Zero-point energy of ⁶⁹Ga³¹P from local energies

The ³Π state of ⁶⁹Ga³¹P, not rotating and with electron spin ignored, is modelled in cm⁻¹ on the whole line by

H = −1.775 d²/dx² + V, V = 19220y² − 400y³ + 2100y⁴, y = 1 − e⁻ˣ < 1.

Here x = 1.5(r − 2.24) for a bond length r in Å, and the reduced mass 21.37 u gives the kinetic coefficient K = 1.775. V was fitted to CCSD(T)/def2-TZVPP energies from 2.02 to 2.64 Å (rms error 3 cm⁻¹ about its unrounded minimum) and made to keep a single well outside that range; the rounded numbers define H.

Enclose the lowest eigenvalue E₀, and test the spectroscopic formulas for ⁶⁹Ga³¹P against it. All claims are about this model, not about experiment.

Bounds, including any figure marked "at least", are rounded outwards (lower ones down, upper ones up). Slacks and percentages come from the printed numbers.

Expanding, V = 19220(x² − 1.021x³ + 0.7238x⁴ + …). Perturbation theory then gives levels Y₀₀ + ωₑ(v + ½) − ωₑxₑ(v + ½)², with ωₑ = 2√(1.775·19220) = 369.407634, ωₑxₑ = 1.540945 and Dunham's constant Y₀₀ = 0.077176.

A Morse curve D(y − η)² has levels (2v + 1)√(KD)(1 − η) − K(v + ½)². With D = 19219 and η = 4.5×10⁻⁵, V minus that curve is about −3.892×10⁻⁵ + 1.73y + y² − 400y³ + 2100y⁴, which is at least −0.04 (lowest at y = −0.034). So

E₀ ≥ √(1.775·19219)·0.999955 − 1.775/4 − 0.04 ≥ 184.20.

For A = d/dx + W(y), H = K A†A + U with U = V − KW² + K(1 − y)dW/dy, so E₀ ≥ min U. A linear W repeats the Morse comparison. A term wy² in W would cancel the −400y³ at w ≈ −1.08, and keeps U bounded below for |w| < √(2100/1.775) = 34.4. Take

W = −0.5104 + 104.12y − 1.08y²,
U ≈ 184.3506 + 0.01011y − 20.85y² − 0.8039y³ + 2098y⁴.

U has minima 184.2984 at y = −0.070 and 184.2992 at y = 0.071, so E₀ ≥ 184.298. That removes 50% of the Morse bound's slack. It is still 0.097 under the best upper bound below, 184.3949777. In an uncertified grid solution the discarded K⟨A†A⟩ accounts for 0.00014 cm⁻¹, and the rest is the mean of U above the bound.

From above, take φ = exp(−103.68x − 104.2e⁻ˣ). Integrating by parts, 208.4⟨yⁿ⁺¹⟩ = (1.04 − n)⟨yⁿ⟩ + n⟨yⁿ⁻¹⟩, so ⟨y⟩ = 0.004990, ⟨y²⟩ = 0.0047994223, ⟨y³⟩ = 2.5784×10⁻⁵ and ⟨y⁴⟩ = 6.88471×10⁻⁵. The kinetic energy is 1.775·103.68/2, and

E₀ ≤ ⟨H⟩ ≈ 92.016000 + 92.244897 − 0.010314 + 0.144579, at most 184.39517.

The local energy Hφ/φ ≈ 184.475 + 7.398y − 52.31y² − 400y³ + 2100y⁴ has variance σ² = 0.22543. Also V ≥ 19200y², which puts E₁ above 549.8. Temple's inequality, E₀ ≥ ⟨H⟩ − σ²/(E₁ − ⟨H⟩), then lowers ⟨H⟩ by 0.22543/(549.8 − 184.39517) ≈ 0.000617, to E₀ ≥ 184.39454.

Now multiply φ by a polynomial F(y). Any positive ψ gives Barta's bound E₀ ≥ min Hψ/ψ, which is the factorization with W = −ψ′/ψ; a linear program chooses F for it. Temple's bound uses the F of lowest energy (Ritz's). Each slack is the distance below 184.3949777, relative to the anharmonic shift |E₀ − ωₑ/2| = 0.309.

degree ≤ | Barta | slack | Temple | slack | Ritz (upper) | time
0 | 183.81 | 189% | 184.39454 | 0.14% | 184.39517 | 100 ms
2 | 184.18 | 70% | 184.39458 | 0.13% | 184.39513 | 400 ms
4 | 184.309 | 28% | 184.3949755 | 0.00071% | 184.3949781 | 400 ms
6 | 184.3932 | 0.58% | 184.3949775 | 6.5×10⁻⁵% | 184.3949777 | 600 ms
8 | 184.394883 | 0.031% | 184.3949776 | 3.2×10⁻⁵% | 184.3949777 | 1.3 s

Barta's certificate for degree ≤ 4 is F = 1 − 0.00945y + 0.035y² + 0.395y³ + 0.13y⁴. Its local energy dips to 184.3098 at y = −0.070 and 184.3100 at y = 0.067, while φ has an rms width of 0.069 in y. Sturm's theorem shows that neither F nor (H − 184.309)(Fφ)/φ has a root with y ≤ 1.

Barta's bound passes Temple's for φ alone at degree 8. For ⁶⁹Ga³¹P the best enclosure is 184.3949776 ≤ E₀ ≤ 184.3949777 cm⁻¹. Hence ωₑ/2 = 184.704 is too high by at least 0.30, ωₑ/2 − ωₑxₑ/4 = 184.3186 is too low by at least 0.076 and ωₑ/2 − ωₑxₑ/4 + Y₀₀ = 184.395757 is too high by at least 0.00077.

Gaps and ratios use the printed bounds unless stated. Intermediate decimals and uncertified values are each rounded from full precision. The final lower bound is the table's at degree 8, and the worked certificates are lower rungs.